Casimir bounds for a Heisenberg magnet on a tree of seven sites

Site i has spin sᵢ and spin vector Sᵢ (ħ = 1). Enclose the lowest eigenvalue E₀ of
  (a) H = 2S₁·S₂ + 2S₂·S₃ + 2S₃·S₄ + S₃·S₅ + 2S₄·S₆ + 2S₅·S₇, with all spins 1/2
  (b) H = S₁·S₂ + S₂·S₃ + S₃·S₄ + S₃·S₅ + S₄·S₆ + S₅·S₇, with all spins 1/2
  (c) H = 2S₁·S₂ + S₂·S₃ + S₃·S₄ + S₃·S₅ + 2S₄·S₆ + 2S₅·S₇, with spin 5/2 on sites 1, 3, 6 and 7; 1/2 on sites 2, 4 and 5

Bounds are rounded outwards (lower ones down, upper ones up). Percentages come from the rounded numbers as printed.

(a) Giving each term its own lowest eigenvalue, E₀ ≥ −33/4. Larger blocks can do better, and the addition of angular momenta solves some of them.

If the spins of two groups of sites add up to p ≥ q, the scalar product of their spin vectors is at least −q(p + 1). Allowing stars (a site with some of its neighbours), write H as the sum of the left sides in
  S₅·S₇ ≥ −(1/2)·(3/2) = −3/4
  2S₂·(S₁ + S₃) ≥ −2·(1/2)·2 = −2
  2S₄·(S₃ + S₆) ≥ −2
  S₅·(S₃ + S₇) ≥ −(1/2)·2 = −1
The shared terms add up: 1 + 1 = 2 for S₅·S₇. So E₀ ≥ −23/4 = −5.75.

For an upper bound, take a + b − c, where a = (1,2)(3,4)(5,7), b = (2,3)(4,6)(5,7), c = (1,2)(4,6)(5,7) are products of singlets (↑↓ − ↓↑)/√2, with the free spin up. Between two of them, Sᵢ·Sⱼ is −3/4 or 3/4 times the overlap if their bonds link i to j in an odd or even number of steps, and otherwise 0. So
  ⟨a|H|a⟩ = (3/4)(−2 − 2 − 2) = −9/2
  ⟨a|b⟩ = 1/4, ⟨a|H|b⟩ = (3/16)(−2 − 2 − 2 − 2 − 2) = −15/8
  ⟨a|c⟩ = −1/2, ⟨a|H|c⟩ = (−3/8)(−2 − 2 − 2 − 2) = 3
  ⟨b|H|b⟩ = (3/4)(−2 − 2 − 2) = −9/2
  ⟨b|c⟩ = −1/2, ⟨b|H|c⟩ = (−3/8)(−2 − 2 − 2 − 2) = 3
  ⟨c|H|c⟩ = (3/4)(−2 − 2 − 2) = −9/2
and ⟨H⟩ = [−9/2 + 2·(−15/8) − 2·3 − 9/2 − 2·3 − 9/2]/[1 + 2·(1/4) − 2·(−1/2) + 1 − 2·(−1/2) + 1] = −117/22 ≤ −5.3181.

Hence −5.75 ≤ E₀ ≤ −5.3181, a gap of 8.1% of the trial energy's depth below the spectrum's mean (at 0). Numerically (uncertified) E₀ ≈ −5.4216, so the lower bound has 76% of the slack.

(b) Term by term, E₀ ≥ −9/2.

Allowing stars, write H as the sum of the left sides in
  S₂·(S₁ + S₃) ≥ −1
  S₄·(S₃ + S₆) ≥ −1
  S₅·(S₃ + S₇) ≥ −1
So E₀ ≥ −3.

For an upper bound, take 2a + 2b + 2c − d, where a = (1,2)(3,4)(5,7), b = (1,2)(3,5)(4,6), c = (2,3)(4,6)(5,7), d = (1,2)(4,6)(5,7). So
  ⟨a|H|a⟩ = (3/4)(−1 − 1 − 1) = −9/4
  ⟨a|b⟩ = 1/4, ⟨a|H|b⟩ = (3/16)(−1 − 1 − 1 − 1 − 1) = −15/16
  ⟨a|c⟩ = 1/4, ⟨a|H|c⟩ = (3/16)(−1 − 1 − 1 − 1 − 1) = −15/16
  ⟨a|d⟩ = −1/2, ⟨a|H|d⟩ = (−3/8)(−1 − 1 − 1 − 1) = 3/2
  ⟨b|H|b⟩ = (3/4)(−1 − 1 − 1) = −9/4
  ⟨b|c⟩ = 1/4, ⟨b|H|c⟩ = (3/16)(−1 − 1 − 1 − 1 − 1) = −15/16
  ⟨b|d⟩ = −1/2, ⟨b|H|d⟩ = (−3/8)(−1 − 1 − 1 − 1) = 3/2
  ⟨c|H|c⟩ = (3/4)(−1 − 1 − 1) = −9/4
  ⟨c|d⟩ = −1/2, ⟨c|H|d⟩ = (−3/8)(−1 − 1 − 1 − 1) = 3/2
  ⟨d|H|d⟩ = (3/4)(−1 − 1 − 1) = −9/4
and ⟨H⟩ = [4·(−9/4) + 8·(−15/16) + 8·(−15/16) − 4·(3/2) + 4·(−9/4) + 8·(−15/16) − 4·(3/2) + 4·(−9/4) − 4·(3/2) − 9/4]/[4 + 8·(1/4) + 8·(1/4) − 4·(−1/2) + 4 + 8·(1/4) − 4·(−1/2) + 4 − 4·(−1/2) + 1] = −2.79.

Hence −3 ≤ E₀ ≤ −2.79, a gap of 7.5% of the trial energy's depth below the spectrum's mean (at 0). Numerically E₀ ≈ −2.8266, so the lower bound has 83% of the slack.

(c) Term by term, E₀ ≥ −63/4.

Allowing stars, write H as the sum of the left sides in
  S₁·S₂ ≥ −(1/2)·(7/2) = −7/4
  S₄·S₆ ≥ −7/4
  S₅·S₇ ≥ −7/4
  S₂·(S₁ + S₃) ≥ −(1/2)·6 = −3
  S₄·(S₃ + S₆) ≥ −3
  S₅·(S₃ + S₇) ≥ −3
Here 1 + 1 = 2 for S₁·S₂, S₄·S₆, S₅·S₇. So E₀ ≥ −57/4 = −14.25.

For an upper bound, take the state with
  S₁ and S₂ coupled to spin 2 up, with scalar product −7/4 and ⟨S₁ᶻ⟩ = 7/3, ⟨S₂ᶻ⟩ = −1/3
  S₃ + S₆ (spin 5) and S₄ coupled to spin 9/2 up, with scalar product −3 and ⟨S₃ᶻ⟩ = ⟨S₆ᶻ⟩ = 27/11, ⟨S₄ᶻ⟩ = −9/22
  S₇ and S₅ coupled to spin 2 up, with scalar product −7/4 and ⟨S₅ᶻ⟩ = −1/3, ⟨S₇ᶻ⟩ = 7/3
The moments follow from a rule: if spins p and q are coupled to total spin S with Sᶻ = S, the first has the mean z component [S(S+1) + p(p+1) − q(q+1)]/(2S + 2). In a group of sites at its largest spin p, Sᵢ acts as sᵢ/p times the group's spin, and an inner bond gives sᵢsⱼ. A bond between separate factors of the state gives ⟨Sᵢᶻ⟩⟨Sⱼᶻ⟩. This gives ⟨H⟩ = 2·(−7/4) + (−1/3)·(27/11) − 3/2 + (27/11)·(−1/3) + 2·(−3/2) + 2·(−7/4) = −289/22 ≤ −13.1363.

Hence −14.25 ≤ E₀ ≤ −13.1363, a gap of 8.5% of the trial energy's depth below the spectrum's mean (at 0). Numerically E₀ ≈ −13.7416, so the upper bound has 54% of the slack.